Weighted cluster bounds for the Hubbard model on the Shastry–Sutherland lattice at n = 1

Spin-½ electrons move on an infinite two-dimensional lattice with sites A, B, C and D in each cell. Each cell's bonds, with the far end's cell offset in brackets, are of two types:
  α (sides): A–B, A–C, B–D, C–D, B–A(1,0), D–C(1,0), C–A(0,1), D–B(0,1), with t = 1
  β (dimers): A–D, B–C(1,−1), with t = 2
Each site has five bonds.

  H = −Σ_bonds t T_ij + Σ_sites U d_i,

with T_ij = Σ_σ (c†_iσ c_jσ + h.c.), n_i = n_i↑ + n_i↓ and d_i = n_i↑ n_i↓. Here U = 5. There is n = 1 electron per site, and e is the ground-state energy per site. How well do clusters of 2 to 8 sites, and stars, bound e from below?

Bounds are rounded outwards (lower ones down, upper ones up), and levels are rounded down unless marked “about”. Unless stated otherwise, gaps and percentages come from the printed numbers.

Single bonds. Sharing each site's terms equally among its bonds writes H as a sum of two-site operators h.
  α, 8 per cell: h = −T_12 + (d_1 + d_2). Its covalent and even ionic singlets form [[0, −2], [−2, 1]]. With N = 0 to 4 electrons the lowest levels are 0, −1, 0.5 − 0.5√17 ≥ −1.5616, 0 and 2.
  β, 2 per cell: h = −2 T_12 + (d_1 + d_2). Its covalent and even ionic singlets form [[0, −4], [−4, 1]]. The levels are 0, −2, 0.5 − 0.5√65 ≥ −3.5312, −1 and 2.
The minima add, so e ≥ [8 × (−1.5616) + 2 × (−3.5312)]/4 = −4.8888.

Stars. Give each site its own terms, with μ = 2.5, and half of each of its bonds. Its neighbours then enter through a single orbital 2, with hopping ½√(Σt²).
  Σt² = 4 × 1² + 2², so h = −√2 T_12 + 5 d_1 − 2.5 n_1, with lowest levels 0, −1.25 − 0.25√57 ≥ −3.1375, −1.25 − 0.75√17 ≥ −4.3424, −1.25 − 0.25√57 ≥ −3.1375 and 0 for N = 0 to 4.
So e ≥ [4 × (−4.3424) + 2.5 × 4]/4 = −1.8424.

Upper bounds come from trial states. Uncorrelated sites, filled at random so as to minimize just the on-site terms, have energy 0. A Hartree–Fock state (local spins up to 0.06, hardly any net spin) gives e ≤ −1.2500. Separate strips holding 13/15 of the bonds, in matrix-product states of bond dimension 120, give e ≤ −1.4048. A gap is the distance from a lower bound to −1.4048, relative to the energy 1.4048 gained over the uncorrelated sites.

Anderson's clusters. Averaging a ground state over the lattice's symmetries keeps its energy and gives equivalent terms equal means. All sites are equivalent. So if a cluster operator h has the same total coefficient, for each type of term, as one cell of H − μ Σ n_i, then 4e − 4μ = ⟨h⟩, which is at least the lowest level λ of h over all sectors of particle number and Sᶻ. Each bound has its own best μ, and a cluster's means refer to a mixture of the lowest states of h with the right density. The table gives the lower bound on e when each total is shared equally, and when the shares are optimized. Sites are named by position, so B10 is site B of cell (1,0).
row | sites | shape | bonds | largest sector | equal weights | optimized | gap | seconds
(a) | A00 B00 D00 | triangle | 2α 1β | 9 | −2.0566 | −2.0566 | 46% | <0.1
(b) | A00 B00 C00 D00 | two triangles | 4α 1β | 36 | −2.1466 | −1.7972 | 28% | <0.1
(c) | A00 B00 D00 B01 C10 | two triangles | 4α 2β | 100 | −2.0121 | −1.9511 | 39% | 0.2
(d) | A00 B00 C00 D00 B01 | two triangles, one dangling site | 5α 1β | 100 | −2.1511 | −1.7873 | 27% | 0.3
(e) | A00 B00 C00 D00 B01 C10 | three triangles | 6α 2β | 400 | −2.0649 | −1.7741 | 26% | 0.7
(f) | A01 B01 D01 B02 C10 A11 C11 | three triangles, 4-ring | 7α 3β | 1225 | −1.9793 | −1.8889 | 34% | 3
(g) | B01 C10 A11 B11 C11 D11 B12 | three triangles, one dangling site | 7α 2β | 1225 | −2.0846 | −1.7379 | 24% | 2
(h) | A01 B01 D01 B02 C10 A11 C11 D11 | four triangles, 4-ring | 8α 4β | 4900 | −1.9387 | −1.8635 | 33% | 11
(i) | B01 C10 A11 B11 C11 D11 B12 C21 | four triangles | 8α 3β | 4900 | −2.0102 | −1.7054 | 21% | 6
With equal weights (b), (d), (e), (g) and (i) each lose to some smaller cluster. Optimized, (b) with 4 sites beats every equal-weight row. At equal size, optimized (g) beats (f) and (i) beats (h) despite having fewer bonds.

Number the sites as listed, from 1. Row (b) has bonds α 12 13 24 34, β 14. Its optimized weights, at μ = 4.3, round to
  h = −8(T_12 + T_13 + T_24 + T_34)/4 − 4 T_14 + 17.47(d_1 + d_4)/2 + 2.53(d_2 + d_3)/2 − 15.81(n_1 + n_4)/2 − 1.39(n_2 + n_3)/2.
With 0, 1, 2, … electrons the lowest levels are about 0.00, −13.19, −23.69, −24.30, −24.390, −24.26, −22.35, −19.23, −14.40. The proved minimum gives e ≥ [−24.3902 + 4.3 × 4]/4 ≥ −1.7976. A separate certificate, not shown, has less rounded coefficients, and its own minimum over all particle numbers gives −1.7972.

Row (d) has bonds α 12 13 24 34 45, β 14. Its optimized weights, at μ = 4.25, round to
  h = −3.81(T_12 + T_13)/2 − 3.99(T_24 + T_34)/2 − 0.2 T_45 − 4 T_14 + 8.16 d_1 + 3.05(d_2 + d_3)/2 + 8.7 d_4 + 0.09 d_5 − 7.57 n_1 − 1.58(n_2 + n_3)/2 − 7.83 n_4 − 0.02 n_5.
The levels are about 0.00, −12.95, −23.29, −23.99, −24.149, −24.150, −24.148, −23.80, −21.85, −18.75, −14.00. The proved minimum gives e ≥ [−24.1500 + 4.25 × 4]/4 = −1.7875. A separate certificate with less rounded coefficients gives −1.7873.

Row (e) has bonds α 12 13 24 34 45 46, β 14 56. Its optimized weights, at μ = 4.05, round to
  h = −2.59(T_12 + T_13)/2 − 3.88(T_24 + T_34)/2 − 1.53(T_45 + T_46)/2 − 3.64 T_14 − 0.36 T_56 + 6.26 d_1 + 2.45(d_2 + d_3)/2 + 9.55 d_4 + 1.74(d_5 + d_6)/2 − 5.88 n_1 − 1.2(n_2 + n_3)/2 − 7.58 n_4 − 1.54(n_5 + n_6)/2.
The levels are about 0.00, −11.53, −20.37, −21.72, −22.78, −23.290, −23.297, −23.284, −22.88, −22.16, −20.20, −17.74, −12.40. The proved minimum gives e ≥ [−23.2970 + 4.05 × 4]/4 ≥ −1.7743. A separate certificate with less rounded coefficients gives −1.7741.

Row (i) has bonds α 13 23 34 35 46 56 67 68, β 12 36 78. In its certificate, at μ = 3.59, h is the sum over rows of the coefficient times the average of the operators.
operators | equal share | mean at equal shares (uncertified) | optimized coefficient, rounded
T_ij on α bonds, total −8:
  T_13, T_23, T_67, T_68 | 1/2 | 0.62 | −2.66
  T_34, T_35, T_46, T_56 | 1/2 | 0.81 | −5.34
T_ij on β bonds, total −4:
  T_12, T_78 | 2/3 | 1.68 | −0.1
  T_36 | 1/3 | 1.15 | −3.9
d_i, total 20:
  d_1, d_2, d_7, d_8 | 1/2 | 0.13 | 0.83
  d_3, d_6 | 1/4 | 0.15 | 17.07
  d_4, d_5 | 1/4 | 0.34 | 2.1
n_i, total −14.36:
  n_1, n_2, n_7, n_8 | 1/2 | 0.91 | −0.59
  n_3, n_6 | 1/4 | 0.88 | −12.6
  n_4, n_5 | 1/4 | 1.30 | −1.17
The levels are about 0.00, −10.97, −19.22, −19.81, −20.35, −20.84, −21.06, −21.182, −21.182, −21.178, −21.145, −21.04, −20.94, −19.80, −18.42, −15.00, −8.72. The proved minimum gives e ≥ [−21.1820 + 3.59 × 4]/4 = −1.7055. A separate certificate with less rounded coefficients gives −1.7054. Equal weights let ⟨T_12⟩ exceed ⟨T_36⟩ by 0.53, and the optimum brings both to about 1.37.

Reweighting (i) gains 0.3048, or 50% of its gap at equal weights. By the unrounded bounds of separate runs, reweighting only n_i gives 49% of that gain, only T_ij gives 37% and only d_i gives 27%. Reweighting all but n_i gives 52%, all but T_ij gives 59% and all but d_i gives 59%.

The gap 0.3006 of (i) splits among the terms of H by the difference of their uncertified means:
term | coefficient per site | mean in the bound | in the best trial state | part of the gap
T_ij on α bonds | −2 | 0.5931 | 0.3042 | 0.578
T_ij on β bonds | −1 | 1.3690 | 1.5443 | −0.175
d_i | 5 | 0.1700 | 0.1496 | −0.102

Result: −1.7054 ≤ e ≤ −1.4048, a gap of 21%. The lower bound comes from the separate certificate for row (i). The best mean-field energy found, −1.2500, is too high by 0.1548 to 0.4554.